A strict-correlation bound on the ground state of three electrons hopping on 8 sites of a face-centred cubic lattice

A finite lattice model has three spin-polarized electrons, at most one per site. With coordinates in units of 1/√2, the sites are A (1,2,0), B (0,0,1), C (1,1,1), D (0,2,1), E (2,2,1), F (1,0,2), G (2,1,2), H (1,2,2). The Coulomb pair energy 60/r is rounded to w = 60, 42, 35, 30 at squared distances r² = 1, 2, 3, 4. An attraction −w to each of F, G and H (−90 on the site itself) gives the rounded site energies v = A −107, B −130, C −180, D −130, E −155, F −192, G −210, H −192. With n_i counting the particles on site i, the Hamiltonian is Ĥ = T + Σ v_i n_i + W, where W is the total repulsion and T hops with amplitude −t = −10 along the bonds AC, AD, AE, BC, BF, CD, CE, CF, CG, CH, DH, EG, EH, FG, GH. E₀ is its lowest eigenvalue.

Bounds are rounded outwards (lower ones down, upper ones up). Gaps come from the printed numbers.

The pair energies are
   B  C  D  E  F  G  H
A 35 60 60 60 30 35 42
B    60 42 30 60 35 35
C       60 60 60 60 60
D          42 35 35 60
E             35 60 60
F                60 42
G                   60

Upper bounds. Without hopping, the best configuration (list of occupied sites) is FGH, with repulsion 60 + 42 + 60 = 162 and site energy −594, so E₀ ≤ −432. A trial vector from diagonalizing 56 states gives E₀ ≤ −452.545, with ⟨n⟩ = A 0.02, B 0.10, C 0.17, D 0.11, E 0.10, F 0.84, G 0.95, H 0.71. Gaps are relative to the 20.545 that hopping gains.

Lower bounds. For any potential u, Ĥ = (T + Σ (v_i + u_i) n_i) + (W − Σ u_i n_i). The first part describes free fermions, and is at least the sum of its lowest filled levels, which are rounded down here. The second is classical, and is at least its minimum over the 56 configurations.
1. Take u = 0. The filled levels sum to −228.191 − 194.757 − 190.968 = −613.916. The classical minimum is 105, at ABG. So E₀ ≥ −508.916 (gap 274%).
2. Take u = −v, which leaves bare hopping. The filled levels sum to −41.302 − 13.439 − 7.060 = −61.801. The classical minimum is 162 − 594 = −432, at FGH. So E₀ ≥ −493.801 (gap 201%).
3. Take the mean field of the trial occupations, Σ_{j≠i} w_ij ⟨n_j⟩, rounded and shifted: u = (4, 16, 59, 14, 37, 0, 6, 8). The filled levels sum to −217.642 − 191.072 − 181.143 = −589.857. The classical minimum is 150 − 112 = 38, at BCE. So E₀ ≥ −551.857 (gap 483%).
4. Maximize over u, which is Kohn–Sham theory with the strictly correlated functional, and round: u = (0, 5, 55, 5, 30, 37, 55, 37). The filled levels sum to −182.343 − 159.254 − 145.239 = −486.836. The classical minimum is 125 − 92 = 33, at AFG (tied with 9 others). So E₀ ≥ −453.836 (gap 6.3%).

Before u is rounded, mixtures of the free ground states and of the classical minima share one density, A 0.03, B 0.13, C 0.19, D 0.16, E 0.10, F 0.79, G 0.91, H 0.67 (uncertified; rounding makes them total 2.98). The determinant of the filled levels is itself a trial state, with energy at most −451.4. The gap of 1.291 has two sources: the trial vector lies 0.552 above step 4's sum of levels and 0.739 above its classical minimum. Eight of the vector's likeliest configurations are
configuration | repulsion W | Σu | W − Σu above its minimum | probability
FGH | 60 + 42 + 60 = 162 | 129 | 0 | 0.549
CFG | 60 + 60 + 60 = 180 | 147 | 0 | 0.088
DFG | 35 + 35 + 60 = 130 | 97 | 0 | 0.088
BGH | 35 + 35 + 60 = 130 | 97 | 0 | 0.070
CGH | 60 + 60 + 60 = 180 | 147 | 0 | 0.056
EFG | 35 + 60 + 60 = 155 | 122 | 0 | 0.049
EFH | 35 + 60 + 42 = 137 | 104 | 0 | 0.023
AFG | 30 + 35 + 60 = 125 | 92 | 0 | 0.018

Changing the hopping, with u optimized anew and each gap relative to that hopping's gain:
t | E₀ ≥, with u = 0 | E₀ ≥, best u | E₀ ≤ | gap
1 | −489.3 | −432.235010 | −432.234828 | 0.078%
3 | −491.4 | −434.1154 | −434.1013 | 0.67%
10 | −509.0 | −453.836 | −452.545 | 6.3%
30 | −598.2 | −560.75 | −552.76 | 6.6%
100 | −1008.2 | −983.75 | −972.48 | 2.1%